16 pairs in 24 random-matrix levels, with a separable coupling

A grain has 24 twofold levels at ε₁, …, ε₂₄ = 0, 1.4, 3.1, 3.9, 4.3, 5.5, 6.5, 7.5, 7.9, 9, 10.2, 11.2, 11.8, 12.9, 14.7, 16.4, 16.5, 17.2, 18.8, 20.3, 20.8, 21.7, 22.7, 23. With b_i† creating a pair in level i and n_i = b_i†b_i = 0 or 1, H = Σ 2ε_i n_i − Σ G_ij b_i†b_j, where G_ij = 0.8·ij/576. Bound the lowest energy E of 32 electrons that are all paired (735,471 states).

Bounds are rounded outwards (lower ones down, upper ones up). Gaps come from the printed numbers.

The best single filling of 16 levels gives E ≤ 252.6 − 187/90 ≤ 250.523. Second-order perturbation theory lowers that by 0.378²/0.154 + 0.4²/1.51 + 0.422²/4.65 + 0.354²/3.51 + … (128 terms) ≈ 1.711, to 248.812, which the bounds below show to be over E. ⟨H⟩ is linear in the positive matrix P_ij = ⟨b_i†b_j⟩ of trace 16, and a single pair's energies are ≥ −0.01, 2.79, 6.18, 7.76, 8.55, …, so E ≥ 16·(−0.01) = −0.16. Yang's cap of 16·9/24 = 6 on P's eigenvalues gives E ≥ 6·(−0.01) + 6·2.79 + 4·6.18 ≥ 41.40.

Projected BCS gives E ≤ 248.208, a gain of 2.315 on the single filling, and gaps are shares of that. Minimizing ⟨H⟩ under more and more conditions that every state obeys (⪰ 0 marks a Gram matrix) gives lower bounds:
(1) P ⪰ 0, ⟨n_i⟩ ≤ 1 and Σ⟨n_i⟩ = 16 (300 moments, 0.1 s): E ≥ 213.207, gap 1512%. This optimum has |P(1,2)| = 1.00, above √((1 − ⟨n₁⟩)(1 − ⟨n₂⟩)) = √((1 − 1.00)(1 − 1.00)), which (2) forbids.
(2) Holes, ⟨b_i b_j†⟩ ⪰ 0 (300 moments, 0.1 s): E ≥ 247.432, gap 34%.
(3) Positive density matrices for all 276 sets of two levels (576 moments, 0.9 s): E ≥ 247.432, no gain to these digits.
(4) ⟨n_i n_j⟩ ⪰ 0 and Σ_j ⟨n_i n_j⟩ = 16⟨n_i⟩ (576 moments, 1 s): E ≥ 247.973, gap 10%.
(5) The 48 matrices ⟨m b_i†b_j + (1 − m) b_j b_i†⟩ ⪰ 0, with m = n_k or 1 − n_k and i, j ≠ k (576 moments, 2 s): E ≥ 247.973, no gain to these digits.
At (5), dropping (2) gives 247.972, (3) gives 247.432 and (4) gives 247.766.

Some of the moments at some of these optima (uncertified), beside the trial states':
optimum | (1) | (2) | (4) | projected BCS
⟨n₁⟩ | 1.00 | 1.00 | 1.00 | 1.00
⟨n₁₃⟩ | 1.00 | 0.96 | 0.98 | 0.98
⟨n₁₄⟩ | 1.00 | 0.91 | 0.96 | 0.96
⟨n₁₅⟩ | 0.66 | 0.56 | 0.89 | 0.88
⟨n₁₆⟩ | 0.25 | 0.47 | 0.43 | 0.42
⟨n₁₇⟩ | 0.27 | 0.47 | 0.39 | 0.38
⟨n₁₈⟩ | 0.22 | 0.34 | 0.18 | 0.19
⟨n₁₉⟩ | 0.14 | 0.12 | 0.07 | 0.07
⟨n₂₀⟩ | 0.10 | 0.06 | 0.04 | 0.04
⟨n₂₄⟩ | 0.08 | 0.04 | 0.02 | 0.02
P(16,1) | 0.50 | 0.003 | 0.002 | 0.002
P(16,15) | 0.41 | 0.46 | 0.15 | 0.20
P(16,17) | 0.26 | 0.47 | 0.40 | 0.33
P(16,18) | 0.24 | 0.40 | 0.25 | 0.25
P(16,24) | 0.14 | 0.13 | 0.08 | 0.09
P's top eigenvalue | 16.00 | 2.47 | 1.65 | 1.63

In all, E is 247.973 to 248.208, with the lower bound from step (4), whose own certificate isn't printed. Other sectors are bounded by separate runs of step (5) and of the trial states. A single electron added to level 17 blocks it and brings ε = 16.5, for an energy of 265.578 to 265.739, while 16 pairs have 247.973 to 248.208 and 17 have 280.597 to 280.829. The first minus the mean of the other two, an odd–even difference, is 1.059 to 1.454, so an unpaired electron in this level costs energy.